Conserved strings in an Ising model with transverse fields on some sites on a graph of six sites and seven bonds

Each site has a spin ½ with Pauli matrices X, Y, Z, and a string is a product of these. Find the lowest eigenvalue E₀, and the next, of
  (a) H = −Z₁Z₂ − Z₂Z₃ − Z₂Z₄ − Z₃Z₄ − Z₃Z₅ − Z₄Z₅ − Z₅Z₆ − 2X₃
  (b) H = −Z₁Z₂ − Z₂Z₃ − Z₂Z₄ − Z₃Z₄ − Z₃Z₅ − Z₄Z₅ − Z₅Z₆ − X₄ − 2X₆
  (c) H = 2Z₁Z₂ − 2Z₂Z₃ − 2Z₂Z₄ + 2Z₃Z₄ − 2Z₃Z₅ − 2Z₄Z₅ + 2Z₅Z₆ − X₁

Lower bounds are rounded down. Percentages come from the rounded numbers as printed.

(a) A sum Σ aP of mutually anticommuting strings squares to Σ a², so it is at least −√(Σ a²). Splitting the terms into such groups,
  −2X₃ − Z₂Z₃ ≥ −√(4 + 1) = −√5
  −Z₁Z₂ − Z₂Z₄ − Z₃Z₄ − Z₃Z₅ − Z₄Z₅ − Z₅Z₆ ≥ −6 (term by term)
and E₀ ≥ −6 − √5 ≥ −8.2361.

The independent strings q₁ = Z₁Z₂, q₂ = Z₂Z₄, q₃ = Z₂Z₅ and q₄ = Z₅Z₆ commute with each other and with every term, so each can be set to ±1. Since Z₃Z₄ = q₂·Z₂Z₃, Z₃Z₅ = q₃·Z₂Z₃, Z₁Z₂ = q₁, Z₂Z₄ = q₂, Z₄Z₅ = q₂q₃, Z₅Z₆ = q₄,
  H = −q₁ − q₂ − q₂q₃ − q₄ + (−1 − q₂ − q₃)Z₂Z₃ − 2X₃.
Here Z₂Z₃ and X₃ anticommute. In a sector their sum is traceless, and gives a square root with either sign.

Each row is a sector. Its lowest level is the constant, if any, minus the length of each vector of coefficients.
q₁ q₂ q₃ q₄ | constant | coefficients of Z₂Z₃, X₃ | lowest level
+ + + + | −4 | (−3, −2) | −4 − √13 ≈ −7.606
+ + + − | −2 | (−3, −2) | −2 − √13 ≈ −5.606
+ + − + | −2 | (−1, −2) | −2 − √5 ≈ −4.236
+ + − − | 0 | (−1, −2) | −√5 ≈ −2.236
+ − + + | 0 | (−1, −2) | −√5 ≈ −2.236
+ − + − | 2 | (−1, −2) | 2 − √5 ≈ −0.236
+ − − + | −2 | (1, −2) | −2 − √5 ≈ −4.236
+ − − − | 0 | (1, −2) | −√5 ≈ −2.236
− + + + | −2 | (−3, −2) | −2 − √13 ≈ −5.606
− + + − | 0 | (−3, −2) | −√13 ≈ −3.606
− + − + | 0 | (−1, −2) | −√5 ≈ −2.236
− + − − | 2 | (−1, −2) | 2 − √5 ≈ −0.236
− − + + | 2 | (−1, −2) | 2 − √5 ≈ −0.236
− − + − | 4 | (−1, −2) | 4 − √5 ≈ 1.764
− − − + | 0 | (1, −2) | −√5 ≈ −2.236
− − − − | 2 | (1, −2) | 2 − √5 ≈ −0.236

Each choice of the q's and of the roots' signs holds two states. So E₀ = −4 − √13 ≈ −7.6056, with two states. The next level is −2 − √13, and the gap is 2. The first bound was 8.3% too low.

(b) Grouping the terms,
  −X₄ − Z₂Z₄ ≥ −√(1 + 1) = −√2
  −2X₆ − Z₅Z₆ ≥ −√(4 + 1) = −√5
  −Z₁Z₂ − Z₂Z₃ − Z₃Z₄ − Z₃Z₅ − Z₄Z₅ ≥ −5 (term by term)
and E₀ ≥ −5 − √2 − √5 ≥ −8.6503.

The independent strings q₁ = Z₁Z₂, q₂ = Z₂Z₃ and q₃ = Z₂Z₅ commute with each other and with every term, so each can be set to ±1. Since Z₃Z₄ = q₂·Z₂Z₄, Z₄Z₅ = q₃·Z₂Z₄, Z₁Z₂ = q₁, Z₂Z₃ = q₂, Z₃Z₅ = q₂q₃,
  H = −q₁ − q₂ − q₂q₃ + (−1 − q₂ − q₃)Z₂Z₄ − X₄ − Z₅Z₆ − 2X₆.
Here Z₂Z₄ and X₄ anticommute, and Z₅Z₆ and X₆ anticommute, while the two groups commute. In a sector both groups and their product are traceless, so each gives a square root with either sign.

q₁ q₂ q₃ | constant | coefficients of Z₂Z₄, X₄ | coefficients of Z₅Z₆, X₆ | lowest level
+ + + | −3 | (−3, −1) | (−1, −2) | −3 − √5 − √10 ≈ −8.398
+ + − | −1 | (−1, −1) | (−1, −2) | −1 − √2 − √5 ≈ −4.650
+ − + | 1 | (−1, −1) | (−1, −2) | 1 − √2 − √5 ≈ −2.650
+ − − | −1 | (1, −1) | (−1, −2) | −1 − √2 − √5 ≈ −4.650
− + + | −1 | (−3, −1) | (−1, −2) | −1 − √5 − √10 ≈ −6.398
− + − | 1 | (−1, −1) | (−1, −2) | 1 − √2 − √5 ≈ −2.650
− − + | 3 | (−1, −1) | (−1, −2) | 3 − √2 − √5 ≈ −0.650
− − − | 1 | (1, −1) | (−1, −2) | 1 − √2 − √5 ≈ −2.650

Each choice of the q's and of the roots' signs holds two states. So E₀ = −3 − √5 − √10 ≈ −8.3983, with two states. The next level is −1 − √5 − √10, and the gap is 2. The first bound was 3.0% too low.

(c) Grouping the terms,
  −X₁ + 2Z₁Z₂ ≥ −√(1 + 4) = −√5
  −2Z₂Z₃ − 2Z₂Z₄ + 2Z₃Z₄ − 2Z₃Z₅ − 2Z₄Z₅ + 2Z₅Z₆ ≥ −12 (term by term)
and E₀ ≥ −12 − √5 ≥ −14.2361.

The independent strings q₁ = Z₂Z₃, q₂ = Z₂Z₄, q₃ = Z₃Z₅ and q₄ = Z₅Z₆ commute with each other and with every term, so each can be set to ±1. Since Z₂Z₃ = q₁, Z₂Z₄ = q₂, Z₃Z₄ = q₁q₂, Z₃Z₅ = q₃, Z₄Z₅ = q₁q₂q₃, Z₅Z₆ = q₄,
  H = −2q₁ − 2q₂ + 2q₁q₂ − 2q₃ − 2q₁q₂q₃ + 2q₄ + 2Z₁Z₂ − X₁.
Here Z₁Z₂ and X₁ anticommute. In a sector their sum is traceless, and gives a square root with either sign.

q₁ q₂ q₃ q₄ | constant | coefficients of Z₁Z₂, X₁ | lowest level
+ + + + | −4 | (2, −1) | −4 − √5 ≈ −6.236
+ + + − | −8 | (2, −1) | −8 − √5 ≈ −10.236
+ + − + | 4 | (2, −1) | 4 − √5 ≈ 1.764
+ + − − | 0 | (2, −1) | −√5 ≈ −2.236
+ − + + | 0 | (2, −1) | −√5 ≈ −2.236
+ − + − | −4 | (2, −1) | −4 − √5 ≈ −6.236
+ − − + | 0 | (2, −1) | −√5 ≈ −2.236
+ − − − | −4 | (2, −1) | −4 − √5 ≈ −6.236
− + + + | 0 | (2, −1) | −√5 ≈ −2.236
− + + − | −4 | (2, −1) | −4 − √5 ≈ −6.236
− + − + | 0 | (2, −1) | −√5 ≈ −2.236
− + − − | −4 | (2, −1) | −4 − √5 ≈ −6.236
− − + + | 4 | (2, −1) | 4 − √5 ≈ 1.764
− − + − | 0 | (2, −1) | −√5 ≈ −2.236
− − − + | 12 | (2, −1) | 12 − √5 ≈ 9.764
− − − − | 8 | (2, −1) | 8 − √5 ≈ 5.764

Each choice of the q's and of the roots' signs holds two states. So E₀ = −8 − √5 ≈ −10.2361, with two states. The next level is −4 − √5, and the gap is 4. The first bound was 39% too low.